Squares of differential operators for a position-dependent mass

(a) On the line, with p = −i d/dx, let H = (1/2)px²p + p² + 4x² − 6x. Enclose E₀, the infimum of ⟨H⟩.
(b) As in (a), with H = px²p + p² + 4x² − 6x.
(c) As in (a), with H = 2px²p + p² + 4x² − 6x.

Bounds are rounded outwards (lower ones down, upper ones up). Gaps and percentages come from the rounded numbers as printed.

(a) H is real, so take ψ real. Products are reduced by parts: ∫fψψ′ = −½∫f′ψ².

The squares
  (1/2)‖xψ′‖² = ⟨(1/2)px²p⟩
  ‖ψ′ + 2xψ − (3/2)ψ‖² = ⟨p² + 4x² − 6x + 1/4⟩
add up to ⟨H + 1/4⟩, so E₀ ≥ −1/4 = −0.25.

Mixing xψ′ into the squares does better:
  (1/2)‖xψ′ + (6/5)xψ − (2/5)ψ‖² = ⟨(1/2)px²p + (18/25)x² − (42/25)x + 7/25⟩
  ‖ψ′ + (9/5)xψ − (6/5)ψ‖² = ⟨p² + (81/25)x² − (108/25)x − 9/25⟩
  (1/25)‖xψ‖² = ⟨(1/25)x²⟩
These add up to ⟨H − 2/25⟩, so E₀ ≥ 2/25 = 0.08.

The state e^(−5(x − 2/3)²/6) has ⟨px²p⟩ = 121/108, ⟨p²⟩ = 5/6, ⟨x²⟩ = 67/90 and ⟨x⟩ = 2/3, so E₀ ≤ 121/216 + 5/6 + 134/45 − 4 = 401/1080 < 0.372.

So 0.080 ≤ E₀ ≤ 0.372, a gap of 13% of the height above the least value of H's Weyl symbol (2.31). Numerically (uncertified) E₀ ≈ 0.3108. On the same scale the lower bounds −0.250 and 0.080 miss it by 24% and 10%, and the upper by 2.6%.

(b) The squares
  ‖xψ′‖² = ⟨px²p⟩
  ‖ψ′ + 2xψ − (3/2)ψ‖² = ⟨p² + 4x² − 6x + 1/4⟩
add up to ⟨H + 1/4⟩, so E₀ ≥ −1/4 = −0.25.

Mixing xψ′ into the squares does better:
  ‖xψ′ + xψ − (1/6)ψ‖² = ⟨px²p + x² − (7/3)x + 7/36⟩
  ‖ψ′ + (5/3)xψ − ψ‖² = ⟨p² + (25/9)x² − (10/3)x − 2/3⟩
  (2/9)‖xψ − (3/4)ψ‖² = ⟨(2/9)x² − (1/3)x + 1/8⟩
These add up to ⟨H − 25/72⟩, so E₀ ≥ 25/72 > 0.34.

The state e^(−(x − 1/2)²) has ⟨px²p⟩ = 1, ⟨p²⟩ = 1, ⟨x²⟩ = 1/2 and ⟨x⟩ = 1/2, so E₀ ≤ 1 + 1 + 2 − 3 = 1.

So 0.34 ≤ E₀ ≤ 1.00, a gap of 26% of the height above the least value of H's Weyl symbol (2.52). Numerically (uncertified) E₀ ≈ 0.771. On the same scale the lower bounds −0.25 and 0.34 miss it by 41% and 17%, and the upper by 9.1%.

(c) The squares
  2‖xψ′‖² = ⟨2px²p⟩
  ‖ψ′ + 2xψ − (3/2)ψ‖² = ⟨p² + 4x² − 6x + 1/4⟩
add up to ⟨H + 1/4⟩, so E₀ ≥ −1/4 = −0.25.

Mixing xψ′ into the squares does better:
  2‖xψ′ + (7/8)xψ‖² = ⟨2px²p + (49/32)x² − (7/2)x⟩
  ‖ψ′ + (3/2)xψ − (3/4)ψ‖² = ⟨p² + (9/4)x² − (9/4)x − 15/16⟩
  (7/32)‖xψ − (4/7)ψ‖² = ⟨(7/32)x² − (1/4)x + 1/14⟩
These add up to ⟨H − 97/112⟩, so E₀ ≥ 97/112 > 0.86.

The state e^(−3(x − 1/2)²/4) has ⟨px²p⟩ = 15/16, ⟨p²⟩ = 3/4, ⟨x²⟩ = 7/12 and ⟨x⟩ = 1/2, so E₀ ≤ 15/8 + 3/4 + 7/3 − 3 = 47/24 < 1.96.

So 0.86 ≤ E₀ ≤ 1.96, a gap of 39% of the height above the least value of H's Weyl symbol (2.81). Numerically (uncertified) E₀ ≈ 1.559. On the same scale the lower bounds −0.25 and 0.86 miss it by 64% and 25%, and the upper by 14%.